Spin-3/2 Ising model on the diamond lattice, with J₁, J₂, J₃ and D

The infinite diamond lattice has sites (0,0,0), (1,1,1), repeated with periods (2,2,0), (2,0,2) and (0,2,2), with metric R² = x² + y² + z². Each site has a doubled spin S = ±1 or ±3, and H = Σ J SᵢSⱼ + Σ D Sᵢ², counting each pair once, with couplings labelled by symmetry class.

class | R² | example | pairs per site
1 | 3 | (0,0,0) to (1,1,1) | 2
2 | 8 | (0,0,0) to (2,2,0) | 6
3 | 11 | (0,0,0) to (−3,1,1) | 6

Bound the ground-state energy per site, E₀, for (J₁, J₂, J₃, D) = (3, 1, 1, 1), (3, 1, −1, 8) and (−5, 3, 2, 10).

With spatial averages Q = ⟨S²⟩ and C = ⟨SᵢSⱼ⟩, the energy per site is E = 2J₁C₁ + 6J₂C₂ + 6J₃C₃ + DQ. An inequality that holds in every state of a small cluster can be averaged over all the cluster's symmetry images. That makes it a linear constraint on these moments in any configuration, periodic or not. Below, a, b, c, … are the values on a cluster's sites, in order, and brackets give the classes of their pairs. Each step adds a constraint that the last optimum violates, and minimizes E again. The steps were picked from a wider search, with the final certificate known.

For (3, 1, 1, 1), E = Q + 6C₁ + 6C₂ + 6C₃. Term by term, E ≥ −161 at the moments (Q, C₁, C₂, C₃) = (1, −9, −9, −9).
On the pair a (0,0,0), b (2,2,0) [in class 2], ⟨(a+b)²⟩ = 2Q + 2C₂, so L₁ = Q + C₂ ≥ 0. It was −8 at the last optimum; now linear programming gives E ≥ −153 at (9, −9, −9, −9).
On the triangle a (0,0,0), b (2,2,0), c (3,−1,1) [ab in class 2; ac, bc in 3], ⟨(a+b+c)²⟩ = 3Q + 2C₂ + 4C₃ ≥ 1, as the sum is odd, so L₂ = −1 + 3Q + 2C₂ + 4C₃ ≥ 0. It was −28; now E ≥ −111 at (9, −9, −9, −2).
On (0,0,0), (2,2,0), (1,1,1) [ac, bc in 1; ab in 2], (a+b+c)² ≥ 1 gives L₃ = −1 + 3Q + 4C₁ + 2C₂ ≥ 0. It was −28; now E ≥ −69 at (9, −9, 5, −9).
On the sites of L₃, ab + ac + bc ≥ −9 in all 4³ states, so L₄ = 9 + 2C₁ + C₂ ≥ 0. It was −4; now E ≥ −57 at (9, −7, 5, −9).
On the sites of L₂, ab + ac + bc ≥ −9 in all 4³ states, so L₅ = 9 + C₂ + 2C₃ ≥ 0. It was −4; now E ≥ −143/3 at (19/3, −9, 9, −9).
On the tetrahedron a (3,1,−1), b (2,−2,0), c (0,0,0), d (1,1,1) [cd in 1; ad, bc in 2; ab, ac, bd in 3], ⟨(a+b+c+d)²⟩ = 4Q + 2C₁ + 4C₂ + 6C₃, so L₆ = 2Q + C₁ + 2C₂ + 3C₃ ≥ 0. It was −16/3; now E ≥ −45 at (9, −9, 9, −9).
The certificate is E + 45 = 2L₄ + 2L₆ + 3(9 − Q), in which no term is negative. From above, a search of periodic cells suggests S = −3 where x ≡ 1 mod 2; otherwise S = +3 (2-site cell). Per cell SᵢSⱼ sums to −36 over 4, 108 over 12 and −108 over 12 pairs, which matches the optimum, so E₀ = −45.
Relative to the ordering energy (a uniformly random configuration’s energy minus this one’s), 5 + 45 = 50, the gap went 232%, 216%, 132%, 48%, 24%, 5.3%, 0, and dropping one constraint reopens it to 16% (L₄) or 5.3% (L₆). For general couplings the multipliers are 6J₂ − 4J₃ on L₄, 2J₃ on L₆, 4J₃ − D on (9 − Q) and 2J₁ − 12J₂ + 6J₃ on (9 + C₁). Varying D alone, the proof holds for D ≤ 4.

For (3, 1, −1, 8), E = 8Q + 6C₁ + 6C₂ − 6C₃. With L₁ to L₆, E ≥ −52 at (1, 0, −1, 9).
On (0,0,0), (−3,1,1) [in class 3], ⟨(a−b)²⟩ = 2Q − 2C₃, so L₇ = Q − C₃ ≥ 0. It was −8; now E ≥ −36 at (9, 0, −9, 9).
On the sites of L₂, (a+b−c)² ≥ 1 gives L₈ = −1 + 3Q + 2C₂ − 4C₃ ≥ 0. It was −28; now E ≥ −10/3 at (19/3, −19/3, 11/3, 19/3).
On the tetrahedron a (0,0,0), b (2,2,0), c (1,1,1), d (2,0,2) [ac, bc, cd in 1; ab, ad, bd in 2], ⟨(a+b+2c+d)²⟩ = 7Q + 12C₁ + 6C₂ ≥ 1, so L₉ = −1 + 7Q + 12C₁ + 6C₂ ≥ 0. It was −32/3; now E ≥ 2 at (1, −1, 1, 1).
The certificate is E − 2 = (3/2)L₈ + (1/2)L₉. Take S = −1 where x + y − z ≡ 0, 5 mod 8; otherwise S = +1 (4-site cell). Per cell SᵢSⱼ sums to −4 over 8, 0 over 24 and 12 over 24 pairs, and the moments are (1, −1/2, 0, 1/2), so E₀ = 2.
Relative to the ordering energy, 40 − 2 = 38, the gap went 142%, 100%, 14%, 0, and dropping one constraint reopens it to 100% (L₈) or 14% (L₉). The simpler choice of S = −1 where x ≡ 1 mod 2; otherwise S = +1 (2-site cell) has moments (1, −1, 1, −1), so the certificate's nonzero term is L₈ = 8, and it lies (3/2)·8 = 12 above the lower bound.

For (−5, 3, 2, 10), E = 10Q − 10C₁ + 18C₂ + 12C₃. With L₁ to L₉, E ≥ −162 at (9, 9, −9, 0).
On the centred tetrahedron a (0,0,0), b (2,2,0), c (1,1,1), d (2,0,2), e (0,2,2), add these lines, whose means follow the arrows:
  9c² + 3(a² + b² + d² + e²) → 21Q
  −12(ac + bc + cd + ce) → −48C₁
  8(ab + ad + ae + bd + be + de) → 48C₂
Over 4⁵ states the least sum is −27, so L₁₀ = 9 + 7Q − 16C₁ + 16C₂ ≥ 0. It was −216; now E ≥ −82/3 at (19/3, 5/3, −5/3, −11/3).
On a (2,0,−2), b (2,−2,0), c (4,0,0), d (1,1,1), e (0,2,2) [de in 1; ab, ac, bc in 2; ad, bd, cd in 3; ae, be, ce in a further class 6, with R² = 24], ⟨(a+b+c+2d−e)²⟩ = 8Q − 4C₁ + 6C₂ + 12C₃ − 6C₆, so 4Q − 2C₁ + 3C₂ + 6C₃ − 3C₆ ≥ 0. On a (2,0,−2), b (1,−1,−1), c (4,0,0), d (2,2,0), e (3,−1,1), f (1,1,1), g (0,−2,2) [ab, ce, df in 1; ac, ad, be, bf, cd, ef in 2; ae, af, bc, bd, bg, cf, de, eg, fg in 3; ag, cg, dg in 6], ⟨(a+2b+c+d+2e+2f+2g)²⟩ = 19Q + 12C₁ + 30C₂ + 48C₃ + 12C₆ ≥ 1, so −1 + 19Q + 12C₁ + 30C₂ + 48C₃ + 12C₆ ≥ 0. Adding these two with weights 4 and 1 cancels C₆ and leaves L₁₁ = −1 + 35Q + 4C₁ + 42C₂ + 72C₃ ≥ 0. It was −320/3; now E ≥ −37/3 at (9, −3/2, −6, −7/9).
On the sites of L₁₀, add:
  −(ac + bc + cd + ce) → −4C₁
  ab + ad + ae + bd + be + de → 6C₂
Over 4⁵ states the least sum is −18, so L₁₂ = 9 − 2C₁ + 3C₂ ≥ 0. It was −6; now E ≥ −937/91 at (803/91, 111/26, −2/13, −115/26).
On a (2,0,−2), b (2,−2,0), c (4,0,0), d (1,1,1), e (0,2,2) [de in 1; ab, ac, bc in 2; ad, bd, cd in 3; ae, be, ce in 6], ⟨(a+b+c+2d−e)²⟩ = 8Q − 4C₁ + 6C₂ + 12C₃ − 6C₆, so 4Q − 2C₁ + 3C₂ + 6C₃ − 3C₆ ≥ 0. On a (2,0,−2), b (1,−1,−1), c (4,0,0), d (2,2,0), e (3,−1,1), f (1,1,1), g (0,−2,2) [ab, ce, df in 1; ac, ad, be, bf, cd, ef in 2; ae, af, bc, bd, bg, cf, de, eg, fg in 3; ag, cg, dg in 6], ⟨(a+2b+c+d+2e+2f+3g)²⟩ = 24Q + 12C₁ + 30C₂ + 60C₃ + 18C₆, so 4Q + 2C₁ + 5C₂ + 10C₃ + 3C₆ ≥ 0. Adding these two cancels C₆ and leaves 8Q + 8C₂ + 16C₃ ≥ 0, or L₁₃ = Q + C₂ + 2C₃ ≥ 0. It was −16/91; now E ≥ −193/19 at (155/19, 129/38, −14/19, −141/38).
The certificate is E + 193/19 = (45/76)L₁₀ + (11/76)L₁₁ + (21/38)L₁₂ + (15/19)L₁₃. Take S = −3 where x + y − z ≡ 0, 1 mod 8; otherwise S = +3 (4-site cell). Per cell SᵢSⱼ sums to 36 over 8, 0 over 24 and −108 over 24 pairs, and the moments are (9, 9/2, 0, −9/2), so −193/19 ≤ E₀ ≤ −9. The gap, (11/76)·8 = 22/19, comes from L₁₁ = 8. The search did not close it.
Relative to the ordering energy, 50 + 9 = 59, the gap went 259%, 31%, 5.6%, 2.2%, 2.0%, and dropping one constraint widens it to 69% (L₁₀), 9.3% (L₁₁), 5.6% (L₁₂) or 2.2% (L₁₃). The simpler choice of S = −1 where x ≡ 1 mod 2; otherwise S = +1 (2-site cell) has moments (1, −1, 1, −1), so the certificate's nonzero terms are L₁₀ = 48 and L₁₂ = 14, and it lies (45/76)·48 + (21/38)·14 = 687/19 above the lower bound.

The searches whose results were kept took 0.7 s.